Ground-space overlaps and the gap of a qutrit chain with a matrix-product ground state

On an infinite chain with the states |0⟩, |1⟩, |2⟩, Ω has amplitudes ⋯A(s₁)A(s₂)⋯, where
A(0) = [[1,−1], [0,−1]]
A(1) = [[1,−1], [3,1]]
A(2) = [[2,2], [1,3]]
In H = Σhᵢ, each h projects 2 adjacent sites on the kernel of their density matrix in Ω. Bound the bulk gap Δ.

All bounds are rounded outwards (lower ones down, upper ones up). Percentages come from the printed bounds.

The entries of A(s₁)A(s₂) give the 2-site states that occur in Ω:
(1,1): |00⟩ − 2|01⟩ + |02⟩ + |10⟩ − 2|11⟩ + |12⟩ + 2|20⟩ + 8|21⟩ + 6|22⟩
(1,2): −2|01⟩ − |02⟩ − 2|11⟩ − |12⟩ − 4|20⟩ + 10|22⟩
(2,1): −3|01⟩ − |02⟩ + 3|10⟩ + 6|11⟩ + 7|12⟩ + |20⟩ + 10|21⟩ + 5|22⟩
(2,2): |00⟩ − |01⟩ − 3|02⟩ − 4|10⟩ − 2|11⟩ + 9|12⟩ − 4|20⟩ + 2|21⟩ + 11|22⟩
They span 4 of 9 dimensions. Products of length 2 span all 2×2 matrices and 3 sites have exactly 4 zero-energy states. So on any longer stretch those differ only by their end indices, and Ω is the infinite chain's only one.

Lower bounds. Let εₘ be the least nonzero level of m consecutive terms with open ends. Terms more than 1 apart commute, so their products are ≥ 0, and ‖h‖ ≤ 1. Squaring the block and adding its translates, as Knabe did, then gives Δ ≥ (mεₘ − 1)/(m − 1), which no length below makes positive. Gosset and Mozgunov's weights j(m + 1 − j) on the terms give (35/32)(ε₅ − 1/7) at m = 5. A semidefinite program also finds a γ for which H² − γH splits into positive m-term pieces and positive distant products, so Δ ≥ γ.
m | largest matrix | εₘ ≥ | Gosset–Mozgunov | unknowns in the program | γ | seconds
2 | 27 | 0.2479 | none | 15 | 0.1200 | 0.02
3 | 81 | 0.1945 | none | 276 | 0.12820 | 0.1
4 | 243 | 0.1695 | none | 3003 | 0.12864 | 10
5 | 729 | 0.1562 | 0.0145 | – | not run | 0.5

The transfer map E(X) = ΣA(s)XA(s)ᵀ is [[6,2,2,6], [5,6,−1,6], [5,−1,6,6], [10,6,6,11]] on X₁₁,X₁₂,X₂₁,X₂₂. From (x + 1)(x − 1)(x − 7)(x − 22) = 0 its top eigenvalue is λ = 22, with left eigenvector L = [[115,58], [58,126]] and right R = [[1,1], [1,2]]. The next in modulus is 7, so the correlation length is 0.873.

Inner products of n-site ground states are entries of Eⁿ:
E²: [[116,58,58,126], [115,83,34,126], [115,34,83,126], [230,116,116,253]]
E³: [[2536,1278,1278,2778], [2535,1450,1107,2778], [2535,1107,1450,2778], [5070,2558,2558,5555]]
They fix δ = ‖G_XY G_YZ − G_XYZ‖, where G projects on the zero-energy states of adjacent stretches X, Y, Z. Following Fannes, Nachtergaele and Werner, cover the chain by blocks XY of m terms, s = |X| = |Z| sites apart. Each is at least εₘ(1 − G), and those projectors add up to an operator with gap at least 1 − 2δ. Averaging over the s placements gives Δ ≥ (s/m)εₘ(1 − 2δ):
2+1+2 sites: δ ≤ 0.77, no bound
2+2+2 sites: δ ≤ 0.226, Δ ≥ (2/3)·0.1945·0.548 ≥ 0.0710
3+2+3 sites: δ ≤ 0.228, Δ ≥ (3/4)·0.1695·0.544 ≥ 0.0691
3+3+3 sites: δ ≤ 0.0738, Δ ≥ (3/5)·0.1562·0.8524 ≥ 0.0798
Nachtergaele's martingale method instead sorts an excitation by the leftmost site Z at which it leaves the ground space. If YZ has n sites and m terms, X is infinite and δ√n < 1, then Δ ≥ εₘ(1 − δ√n)²/m:
∞+2+1 sites: δ ≤ 0.217, δ√3 ≤ 0.376, Δ ≥ 0.2479·0.624²/2 ≥ 0.0482
∞+3+1 sites: δ ≤ 0.0701, δ√4 ≤ 0.141, Δ ≥ 0.1945·0.859²/3 ≥ 0.0478
∞+4+1 sites: δ ≤ 0.0223, δ√5 ≤ 0.05, Δ ≥ 0.1695·0.95²/4 ≥ 0.0382
∞+5+1 sites: δ ≤ 0.00708, δ√6 ≤ 0.018, Δ ≥ 0.1562·0.982²/5 ≥ 0.0301

One site has density matrix [[483,−515,−1634], [−515,2141,3034], [−1634,3034,8002]]/10626. A single mode Σₓe^(ikx)(Oₓ − ⟨O⟩)Ω is orthogonal to Ω, so Δ is at most its energy f/S, where f and S are the Fourier sums over all x of ⟨O₀†HOₓ⟩ and of the connected Cₓ = ⟨O₀†Oₓ⟩. Cₓ and S come from unrounded values:
O | ⟨O⟩ | C₀, C₁, C₂ | f | k | S | Δ ≤
|0⟩⟨0| | 1/22 | 21/484, 0, 0 | 0.0730 − 0.00238 cos k | 0 | 21/484 | 1.63
|0⟩⟨1| | −0.0485 | 0.199, 0.00198, 0.00111 | 0.334 − 0.0253 cos k | 0 | 0.206 | 1.50
|0⟩⟨2| | −0.154 | 0.729, −0.00279, −0.00139 | 1.194 − 0.1115 cos k | 0 | 0.7193 | 1.51
|1⟩⟨0| | −0.0485 | 0.0431, 0.00198, 0.00111 | 0.02017 − 0.002683 cos k | 0 | 0.05013 | 0.349
|1⟩⟨1| | 0.201 | 0.161, −0.0259, 0.00202 | 0.0823 − 0.0212 cos k | π | 0.217 | 0.477
|1⟩⟨2| | 0.286 | 0.672, 0.0629, 0.0276 | 0.233 − 0.0595 cos k | 0 | 0.878 | 0.198
|2⟩⟨0| | −0.154 | 0.0218, −0.00279, −0.00139 | 0.01682 − 0.003582 cos k | π/3 | 0.02170 | 0.693
|2⟩⟨1| | 0.286 | 0.120, 0.0629, 0.0276 | 0.0729 + 0.0331 cos k | 0 | 0.327 | 0.325
|2⟩⟨2| | 0.753 | 0.186, −0.00716, 0.00117 | 0.1734 + 0.01420 cos k | π | 0.2027 | 0.786
Optimizing a plane wave of one tensor that replaces the A's on 1, 2, 3, 4, 5 sites (8, 24, 72, 216, 648 parameters, 2 s) gives Δ ≤ 0.12891, 0.12880, 0.12879, 0.12879, 0.12879 at k = 0.

So 0.12864 ≤ Δ ≤ 0.12879, a width of 0.12% of the upper bound. Overlapping blocks reach 62% of the upper bound, and the martingale method 37%.